Euler–Rayleigh sums for a confined well on the line

(a) A particle on the line is kept in |x| < 1, with ∂ψ/∂n = −4ψ at |x| = 1. It has H = p² − λv, with ħ = 1 and v = 1 − |x|. Enclose the coupling λ₁ above which it has a negative level. Also bound the next such coupling λ₂ with the same symmetry.
(b) As in (a), with v = 1 − |x|³.
(c) As in (a), with v = 1 − x⁴.

Bounds are rounded outwards (lower ones down, upper ones up). Gaps and percentages come from the rounded numbers as printed.

(a) The lowest state f is even, so work on 0 < x < 1. The wall sets f′(1) = −4f(1). The regular solution of −f″ = λvf is Σ(−λ)ᵏfₖ, with f₀ = 1, and each xⁿ in vfₖ puts xⁿ⁺²/((n + 1)(n + 2)) into fₖ₊₁. With cₖ = fₖ(1) + fₖ′(1)/4, Σ(−λ)ᵏcₖ is entire of order ½ and equals Π(1 − λ/λⱼ). Newton's identities give sₖ = Σλⱼ⁻ᵏ, and sₖ^(−1/k) < λ₁ < sₖ₋₁/sₖ.

Order 1:
  f₁ = x²/2 − x³/6
  c₁ = 3/4 − 7/24 = 11/24
  s₁ = c₁ = 11/24
so λ₁ ≥ 2.181.

Order 2:
  f₂ = x⁴/24 − x⁵/30 + x⁶/180
  c₂ = 1/12 − 3/40 + 1/72 = 1/45
  s₂ = c₁s₁ − 2c₂ = 121/576 − 2/45 = 53/320
so λ₁ ≥ 2.4571 and λ₁ ≤ 2.7673.

Order 3:
  f₃ = x⁶/720 − x⁷/560 + x⁸/1440 − x⁹/12960
  c₃ = 1/288 − 11/2240 + 1/480 − 13/51840 = 143/362880
  s₃ = c₁s₂ − c₂s₁ + 3c₃ = 583/7680 − 11/1080 + 143/120960 = 1199/17920
so λ₁ ≥ 2.46323 and λ₁ ≤ 2.4754.

Order 4:
  f₄ = x⁸/40320 − x⁹/22680 + x¹⁰/36288 − x¹¹/142560 + x¹²/1710720
  c₄ = 1/13440 − 13/90720 + 1/10368 − 1/38016 + 1/427680 = 43/11975040
  s₄ = c₁s₃ − c₂s₂ + c₃s₁ − 4c₄ = 13189/430080 − 53/14400 + 1573/8709120 − 43/2993760 = 17341189/638668800
so λ₁ ≥ 2.46348 and λ₁ ≤ 2.464212.

So 2.463480 ≤ λ₁ ≤ 2.464212, a gap of 0.030% of λ₁ itself. Numerically (uncertified) λ₁ ≈ 2.4634935. On the same scale the lower bounds 2.181000, 2.457100, 2.463230 and 2.463480 miss it by 11%, 0.26%, 0.011% and 0.00055%, and the upper bounds 2.767300, 2.475400 and 2.464212 by 12%, 0.48% and 0.029%.

Removing the first term from s₂, which works best, gives λ₂ ≥ (53/320 − 1/2.464212²)^(−1/2) ≥ 32.5, against about 36.8 (uncertified).

(b) Order 1:
  f₁ = x²/2 − x⁵/20
  c₁ = 3/4 − 9/80 = 51/80
  s₁ = c₁ = 51/80
so λ₁ ≥ 1.568.

Order 2:
  f₂ = x⁴/24 − 11x⁷/840 + x¹⁰/1800
  c₂ = 1/12 − 121/3360 + 7/3600 = 2483/50400
  s₂ = c₁s₁ − 2c₂ = 2601/6400 − 2483/25200 = 24827/80640
so λ₁ ≥ 1.8022 and λ₁ ≤ 2.0707.

Order 3:
  f₃ = x⁶/720 − 23x⁹/30240 + 43x¹²/415800 − x¹⁵/378000
  c₃ = 1/288 − 299/120960 + 43/103950 − 19/1512000 = 15539/11088000
  s₃ = c₁s₂ − c₂s₁ + 3c₃ = 422059/2150400 − 42211/1344000 + 15539/3696000 = 799837/4730880
so λ₁ ≥ 1.80847 and λ₁ ≤ 1.82102.

So 1.80847 ≤ λ₁ ≤ 1.82102, a gap of 0.69% of λ₁ itself. Numerically (uncertified) λ₁ ≈ 1.808796. On the same scale the lower bounds 1.56800, 1.80220 and 1.80847 miss it by 13%, 0.36% and 0.018%, and the upper bounds 2.07070 and 1.82102 by 14% and 0.68%.

Removing the first term from s₂, which works best, gives λ₂ ≥ (24827/80640 − 1/1.82102²)^(−1/2) ≥ 12.5, against about 22.7 (uncertified).

(c) Order 1:
  f₁ = x²/2 − x⁶/30
  c₁ = 3/4 − 1/12 = 2/3
  s₁ = c₁ = 2/3
so λ₁ ≥ 1.5.

Order 2:
  f₂ = x⁴/24 − x⁸/105 + x¹²/3960
  c₂ = 1/12 − 1/35 + 1/990 = 773/13860
  s₂ = c₁s₁ − 2c₂ = 4/9 − 773/6930 = 769/2310
so λ₁ ≥ 1.7331 and λ₁ ≤ 2.0027.

Order 3:
  f₃ = x⁶/720 − 43x¹⁰/75600 + 271x¹⁴/5045040 − x¹⁸/1211760
  c₃ = 1/288 − 43/21600 + 271/1121120 − 1/220320 = 829139/482431950
  s₃ = c₁s₂ − c₂s₁ + 3c₃ = 769/3465 − 773/20790 + 829139/160810650 = 5089879/26801775
so λ₁ ≥ 1.73974 and λ₁ ≤ 1.75296.

So 1.73974 ≤ λ₁ ≤ 1.75296, a gap of 0.76% of λ₁ itself. Numerically (uncertified) λ₁ ≈ 1.740095. On the same scale the lower bounds 1.50000, 1.73310 and 1.73974 miss it by 14%, 0.40% and 0.020%, and the upper bounds 2.00270 and 1.75296 by 15% and 0.74%.

Removing the first term from s₂, which works best, gives λ₂ ≥ (769/2310 − 1/1.75296²)^(−1/2) ≥ 11.5, against about 20.8 (uncertified).